A lower bound worked in full for H₂CPPCH₂, (4e, 4o)

The model geometry is planar C2h, with these bond lengths in Å: C1–P1, C2–P2 1.67; P1–P2 2.21; C1–H1, C2–H3 1.09; C1–H2, C2–H4 1.09. Angles: P2–P1–C1 99°, H1–C1–P1 119°, H2–C1–P1 125°. Dihedrals: C2–P2–P1–C1 180°, P2–P1–C1–H1 180°. H is the Coulomb Hamiltonian of 4 electrons in the 4 natural orbitals of a ¹Ag CASSCF/def2-SVP solution, with 21 inner orbitals (10 ag, 1 bg, 1 au, 9 bu) kept full.

Orbitals (C2h labels; main atomic weights):
1 (au): π(C–P, P–P); P 3p 61%, C 2p 38%
2 (bg): π(C–P); C 2p 60%, P 3p 39%
3 (au): π*(C–P); C 2p 61%, P 3p 38%
4 (bg): π*(C–P, P–P); P 3p 60%, C 2p 40%

With E_pq = Σ_σ a†_pσ a_qσ, and leaving out the constant energy of the nuclei and inner orbitals, H = Σ h_pq E_pq + ½ Σ (pq|rs)(E_pq E_rs − δ_qr E_ps). The integrals below, rounded to whole millihartrees (mEh), define this finite model, whose lower bounds say nothing about the continuum. Those not related to them by permutation symmetry are zero.
h₁₁ = −1125, h₂₂ = −1057, h₃₃ = −905, h₄₄ = −846, h₁₃ = −30, h₂₄ = 7
(11|11) = 281, (22|22) = 282, (33|33) = 294, (44|44) = 286, (11|22) = 275, (11|33) = 276, (11|44) = 277, (22|33) = 282, (22|44) = 276, (33|44) = 284
(12|12) = 107, (13|13) = 58, (14|14) = 53, (23|23) = 75, (24|24) = 57, (34|34) = 111
(11|13) = 9, (11|24) = −7, (12|14) = 5, (12|23) = −51, (12|34) = −104, (13|22) = −17, (13|24) = −56, (13|33) = −19, (13|44) = 3, (14|23) = −54, (14|34) = −8, (22|24) = 15, (23|34) = 54, (24|33) = 22, (24|44) = −2

Enclose its lowest singlet energy E by a trial state and a certificate short enough to check.

Energy bounds are rounded outwards (lower ones down, upper ones up), and floors on eigenvalues and the certificate's constant are rounded down. Gaps come from the printed energies.

The determinant Φ with occupations |2200⟩ has E₀ = 2h₁₁ + 2h₂₂ + (11|11) + (22|22) + 4(11|22) − 2(12|12) = −2915. These orthogonal functions have its spin:
E₃₂²Φ/2, with coupling to Φ (23|23) = 75, lies −2h₂₂ + 2h₃₃ − (22|22) + (33|33) − 4(11|22) + 4(11|33) + 2(12|12) − 2(13|13) = 418 above it
E₃₁E₄₂Φ, with squared norm 4 and coupling to Φ 4(13|24) − 2(14|23) = −116
E₄₁²Φ/2, with coupling to Φ (14|14) = 53
E₃₁²E₄₂²Φ/4, with coupling to Φ 0
E₃₁Φ, with squared norm 2 and coupling to Φ 2h₁₃ + 2(11|13) − 2(12|23) + 4(13|22) = −8
On Φ and these, H − E₀ has the lower triangle [0; 75, 418; −116, 316, 2376; 53, 0, 316, 667; 0, 53, −116, 75, 907; −8, 102, 30, −16, 0, 638]. The coefficients 1, −0.24, 0.09, −0.12, 0.03, 0.04 give E ≤ −2915 − 39.4709/1.1085 ≤ −2950.60. Full CI, which is numerically exact, gives E ≤ −2974.150, so the correlation energy E₀ − E is 59.150 mEh.

On 4 electrons, H is a sum over pairs of K = (h + h′)/3 + v, where h and h′ act on the pair's two electrons and v is their repulsion. A singlet has on average 3 singlet and 3 triplet pairs. Each costs at least K's lowest eigenvalue for its spin (the D condition). The normalized pair 11 has 2×(−1125)/3 + 281 = −469.0, and 12 has (−1125 − 1057)/3 + 275 ± 107. Here are K's blocks, as rounded lower triangles, each with a floor on its eigenvalues that was proved by exact elimination.
Singlet 11, 13, 22, 24, 33, 44: [−469.0; −1.4, −342.7; 107.0, −72.1, −422.7; 7.1, −158.0, 24.5, −301.3; 58.0, −41.0, 75.0, 76.4, −309.3; 53.0, −11.3, 57.0, 0.5, 111.0, −278.0] ≥ −568.1
Singlet 12, 14, 23, 34: [−345.3; 0.3, −327.0; −78.0, −160.0, −297.0; −110.0, −15.0, 78.3, −188.7] ≥ −492.7
Triplet 12, 14, 23, 34: [−559.3; −9.7, −433.0; −24.0, −48.0, −447.0; −2.0, 1.0, 29.7, −410.7] ≥ −567.6
Triplet 13, 24: [−458.7; −50.0, −415.3] ≥ −491.6
So E ≥ −3×568.1 − 3×567.6 = −3407.1, a gap of 732% of the correlation energy.

Holes give the Q condition. The full shell has the Fock elements F₁₁ = −1125 + 281 + 2×275 − 107 + 2×276 − 58 + 2×277 − 53 = 594, F₂₂ = −1057 + 282 + 2×275 − 107 + 2×282 − 75 + 2×276 − 57 = 652, F₃₃ = −905 + 294 + 2×276 − 58 + 2×282 − 75 + 2×284 − 111 = 829, F₄₄ = −846 + 286 + 2×277 − 53 + 2×276 − 57 + 2×284 − 111 = 893, F₁₃ = −9 and F₂₄ = −9, and the energy tr(h + F) = −965. Its 4 holes have −F for h and the same repulsion, and form 3 singlet and 3 triplet pairs.
Singlet 11, 13, 22, 24, 33, 44: [−115.0; 17.0, −140.3; 107.0, −72.1, −152.7; 7.1, −158.0, 25.5, −182.0; 58.0, −22.6, 75.0, 76.4, −258.7; 53.0, −11.3, 57.0, 1.4, 111.0, −309.3] ≥ −413.6
Singlet 12, 14, 23, 34: [−33.3; 1.0, −165.7; −65.0, −160.0, −136.7; −110.0, −2.0, 79.0, −179.0] ≥ −331.0
Triplet 12, 14, 23, 34: [−247.3; −9.0, −271.7; −37.0, −48.0, −286.7; −2.0, 14.0, 29.0, −401.0] ≥ −413.5
Triplet 13, 24: [−256.3; −50.0, −296.0] ≥ −330.0
So E ≥ −965 − 3×413.6 − 3×413.5 = −3446.3, a gap of 798%.

Subtracting squares first does better. Let γ_pq = ⟨E_pq⟩ and Γ_pq,rs = Σ_στ ⟨a†_pσ a†_qτ a_sτ a_rσ⟩ = Γ_qp,sr = Γ_rs,pq in a real state, so that ⟨H⟩ = Σ h_pq γ_pq + ½ Σ (pr|qs) Γ_pq,rs. ‖B‖² is ⟨B†B⟩ summed over any spin components, P†_pq = a†_p↑a†_q↓ + a†_q↑a†_p↓ (one term if p = q), and σ_pq = a†_p σ a_q with Pauli's matrices.
s₁ = ‖P†₁₂ − 0.29P†₂₃ − 0.26P†₃₄‖² = 2.3034 − γ₁₁ − 1.0841γ₂₂ − 0.1517γ₃₃ − 0.0676γ₄₄ + 0.58γ₁₃ − 0.1508γ₂₄ + Γ₁₂,₁₂ + Γ₁₂,₂₁ + 0.0841Γ₂₃,₂₃ + 0.0841Γ₂₃,₃₂ + 0.0676Γ₃₄,₃₄ + 0.0676Γ₃₄,₄₃ − 0.58Γ₁₂,₂₃ − 0.58Γ₁₂,₃₂ − 0.52Γ₁₂,₃₄ − 0.52Γ₁₂,₄₃ + 0.1508Γ₂₃,₃₄ + 0.1508Γ₂₃,₄₃
s₂ = ‖P†₁₁ + 0.98P†₂₂ + 0.32P†₃₃ + 0.24P†₄₄‖² = 2.1204 − γ₁₁ − 0.9604γ₂₂ − 0.1024γ₃₃ − 0.0576γ₄₄ + 0.5Γ₁₁,₁₁ + 0.4802Γ₂₂,₂₂ + 0.0512Γ₃₃,₃₃ + 0.0288Γ₄₄,₄₄ + 0.98Γ₁₁,₂₂ + 0.32Γ₁₁,₃₃ + 0.24Γ₁₁,₄₄ + 0.3136Γ₂₂,₃₃ + 0.2352Γ₂₂,₄₄ + 0.0768Γ₃₃,₄₄
s₃ = ‖P†₂₂ − 0.72P†₁₃ + 0.37P†₂₄ + 0.21P†₃₃‖² = 2.3547 − 0.5184γ₁₁ − 1.1369γ₂₂ − 0.5625γ₃₃ − 0.1369γ₄₄ + 0.3024γ₁₃ − 0.74γ₂₄ + 0.5184Γ₁₃,₁₃ + 0.5184Γ₁₃,₃₁ + 0.5Γ₂₂,₂₂ + 0.1369Γ₂₄,₂₄ + 0.1369Γ₂₄,₄₂ + 0.02205Γ₃₃,₃₃ − 1.44Γ₁₃,₂₂ − 0.5328Γ₁₃,₂₄ − 0.3024Γ₁₃,₃₃ − 0.5328Γ₁₃,₄₂ + 0.74Γ₂₂,₂₄ + 0.21Γ₂₂,₃₃ + 0.1554Γ₂₄,₃₃
s₄ = ‖σ₂₂ + 0.98σ₁₁ + 0.91σ₁₃ + 0.07σ₄₂‖² = 2.8812γ₁₁ + 3.0147γ₂₂ + 2.4843γ₃₃ + 5.3508γ₁₃ − 2.8812Γ₁₁,₁₁ − 1.96Γ₁₂,₁₂ − 3.92Γ₁₂,₂₁ − 1.6562Γ₁₃,₁₃ − 0.8281Γ₁₃,₃₁ − 3Γ₂₂,₂₂ − 0.0098Γ₂₄,₂₄ − 0.0049Γ₂₄,₄₂ − 5.3508Γ₁₁,₁₃ − 0.1372Γ₁₂,₁₄ − 3.64Γ₁₂,₂₃ − 1.82Γ₁₂,₃₂ − 0.1274Γ₁₂,₃₄ − 0.2744Γ₁₂,₄₁ − 0.2548Γ₁₂,₄₃ − 0.42Γ₂₂,₂₄
s₅ = ‖E₁₂ − 0.37E₃₄ − 0.21E₄₃‖² = γ₂₂ + 0.0441γ₃₃ + 0.1369γ₄₄ + Γ₁₂,₂₁ + 0.181Γ₃₄,₄₃ − 0.42Γ₁₃,₂₄ − 0.74Γ₁₄,₂₃ + 0.1554Γ₃₃,₄₄
s₆ = ‖E₂₄ − 0.26E₃₁‖² = 0.0676γ₁₁ + γ₄₄ + 0.0676Γ₁₃,₃₁ + Γ₂₄,₄₂ − 0.52Γ₁₂,₃₄
s₇ = ‖E₃₄ − 0.91E₄₃ + 0.18E₁₂‖² = 0.0324γ₂₂ + 0.8281γ₃₃ + γ₄₄ + 0.0324Γ₁₂,₂₁ + 1.8281Γ₃₄,₄₃ − 0.3276Γ₁₃,₂₄ + 0.36Γ₁₄,₂₃ − 1.82Γ₃₃,₄₄
s₈ = ‖P†₂₃ + 0.29P†₁₂ − 0.03P†₃₄‖² = 2.17 − 0.0841γ₁₁ − 1.0841γ₂₂ − 1.0009γ₃₃ − 0.0009γ₄₄ − 0.58γ₁₃ + 0.06γ₂₄ + 0.0841Γ₁₂,₁₂ + 0.0841Γ₁₂,₂₁ + Γ₂₃,₂₃ + Γ₂₃,₃₂ + 0.0009Γ₃₄,₃₄ + 0.0009Γ₃₄,₄₃ + 0.58Γ₁₂,₂₃ + 0.58Γ₁₂,₃₂ − 0.0174Γ₁₂,₃₄ − 0.0174Γ₁₂,₄₃ − 0.06Γ₂₃,₃₄ − 0.06Γ₂₃,₄₃

In ⟨H⟩ − 99.9s₁ − 101s₂ − 65s₃ − 6s₄ − 25.3s₅ − 6.4s₆ − 2s₇ − 4.2s₈, these coefficients change:
constant: −2.3034×99.9 − 2.1204×101 − 2.3547×65 − 2.17×4.2 ≥ −606.44
γ₁₁: −1125 + 99.9 + 101 + 0.5184×65 − 2.8812×6 − 0.0676×6.4 + 0.0841×4.2 ≈ −907.77
γ₂₂: −1057 + 1.0841×99.9 + 0.9604×101 + 1.1369×65 − 3.0147×6 − 25.3 − 0.0324×2 + 1.0841×4.2 ≈ −816.7
γ₃₃: −905 + 0.1517×99.9 + 0.1024×101 + 0.5625×65 − 2.4843×6 − 0.0441×25.3 − 0.8281×2 + 1.0009×4.2 ≈ −856.41
γ₄₄: −846 + 0.0676×99.9 + 0.0576×101 + 0.1369×65 − 0.1369×25.3 − 6.4 − 2 + 0.0009×4.2 ≈ −836.39
γ₁₃: −60 − 0.58×99.9 − 0.3024×65 − 5.3508×6 + 0.58×4.2 ≈ −167.27
γ₂₄: 14 + 0.1508×99.9 + 0.74×65 − 0.06×4.2 ≈ 76.91
Γ₁₁,₁₁: 140.5 − 0.5×101 + 2.8812×6 ≈ 107.29
Γ₁₂,₁₂: 275 − 99.9 + 1.96×6 − 0.0841×4.2 ≈ 186.51
Γ₁₂,₂₁: 107 − 99.9 + 3.92×6 − 25.3 − 0.0324×2 − 0.0841×4.2 ≈ 4.9
Γ₁₃,₁₃: 276 − 0.5184×65 + 1.6562×6 ≈ 252.24
Γ₁₃,₃₁: 58 − 0.5184×65 + 0.8281×6 − 0.0676×6.4 ≈ 28.84
Γ₂₂,₂₂: 141 − 0.4802×101 − 0.5×65 + 3×6 ≈ 78
Γ₂₃,₂₃: 282 − 0.0841×99.9 − 4.2 ≈ 269.4
Γ₂₃,₃₂: 75 − 0.0841×99.9 − 4.2 ≈ 62.4
Γ₂₄,₂₄: 276 − 0.1369×65 + 0.0098×6 ≈ 267.16
Γ₂₄,₄₂: 57 − 0.1369×65 + 0.0049×6 − 6.4 ≈ 41.73
Γ₃₃,₃₃: 147 − 0.0512×101 − 0.02205×65 ≈ 140.4
Γ₃₄,₃₄: 284 − 0.0676×99.9 − 0.0009×4.2 ≈ 277.24
Γ₃₄,₄₃: 111 − 0.0676×99.9 − 0.181×25.3 − 1.8281×2 − 0.0009×4.2 ≈ 96.01
Γ₄₄,₄₄: 143 − 0.0288×101 ≈ 140.09
Γ₁₁,₁₃: 18 + 5.3508×6 ≈ 50.1
Γ₁₁,₂₂: 107 − 0.98×101 = 8.02
Γ₁₁,₃₃: 58 − 0.32×101 = 25.68
Γ₁₁,₄₄: 53 − 0.24×101 = 28.76
Γ₁₂,₁₄: −14 + 0.1372×6 ≈ −13.18
Γ₁₂,₂₃: −102 + 0.58×99.9 + 3.64×6 − 0.58×4.2 ≈ −24.65
Γ₁₂,₃₂: −34 + 0.58×99.9 + 1.82×6 − 0.58×4.2 ≈ 32.43
Γ₁₂,₃₄: −112 + 0.52×99.9 + 0.1274×6 + 0.52×6.4 + 0.0174×4.2 ≈ −55.89
Γ₁₂,₄₁: 10 + 0.2744×6 ≈ 11.65
Γ₁₂,₄₃: −108 + 0.52×99.9 + 0.2548×6 + 0.0174×4.2 ≈ −54.45
Γ₁₃,₂₂: −102 + 1.44×65 = −8.4
Γ₁₃,₂₄: −208 + 0.5328×65 + 0.42×25.3 + 0.3276×2 ≈ −162.09
Γ₁₃,₃₃: −38 + 0.3024×65 ≈ −18.34
Γ₁₃,₄₂: −108 + 0.5328×65 ≈ −73.37
Γ₁₄,₂₃: −208 + 0.74×25.3 − 0.36×2 ≈ −190
Γ₂₂,₂₄: 30 − 0.74×65 + 0.42×6 = −15.58
Γ₂₂,₃₃: 75 − 0.3136×101 − 0.21×65 ≈ 29.68
Γ₂₂,₄₄: 57 − 0.2352×101 ≈ 33.24
Γ₂₃,₃₄: 108 − 0.1508×99.9 + 0.06×4.2 ≈ 93.19
Γ₂₃,₄₃: 44 − 0.1508×99.9 + 0.06×4.2 ≈ 29.19
Γ₂₄,₃₃: 108 − 0.1554×65 ≈ 97.9
Γ₃₃,₄₄: 111 − 0.0768×101 − 0.1554×25.3 + 1.82×2 ≈ 102.95
Sharing each, unrounded, among its equal moments gives new integrals, and a new K.
Singlet 11, 13, 22, 24, 33, 44: [−390.61; −4.00, −306.98; 8.02, −5.94, −388.47; 7.07, −117.73, 7.11, −242.14; 25.68, −52.40, 29.68, 69.23, −290.15; 28.76, −11.31, 33.24, 15.30, 102.95, −277.41] ≥ −398.40
Singlet 12, 14, 23, 34: [−383.41; 12.05, −251.39; −23.99, −151.00, −225.91; −55.17, −32.88, 74.01, −191.02] ≥ −398.30
Triplet 12, 14, 23, 34: [−393.22; 0.41, −357.39; −0.66, −39.00, −350.70; −0.72, −16.88, 19.18, −383.03] ≥ −393.36
Triplet 13, 24: [−364.66; −44.36, −325.60] ≥ −393.60
So E ≥ −606.44 − 3×398.40 − 3×393.60 = −2982.44, a gap of 14%, and with the short trial state −2982.44 ≤ E ≤ −2950.60.

What each square buys, with the weights optimized afresh each time:
square | E ≥ with those up to it | E ≥ with all but it
s₁ | −3198 | −3120.4
s₂ | −3074.2 | −3157.5
s₃ | −3036.8 | −3044.5
s₄ | −3004.5 | −3036.7
s₅ | −2983.0 | −3004.5
s₆ | −2981.5 | −2982.2
s₇ | −2980.6 | −2981.3
s₈ | −2979.8 | −2980.6

A semidefinite program over all squares of aa, a†a† and a†a (DQG) certifies −2974.505 (a gap of 0.60%, in 0.07 s). Adding T1 and T2′, the sums of two squares of cubic operators whose three-electron terms cancel, gives −2974.151 (exact but for rounding).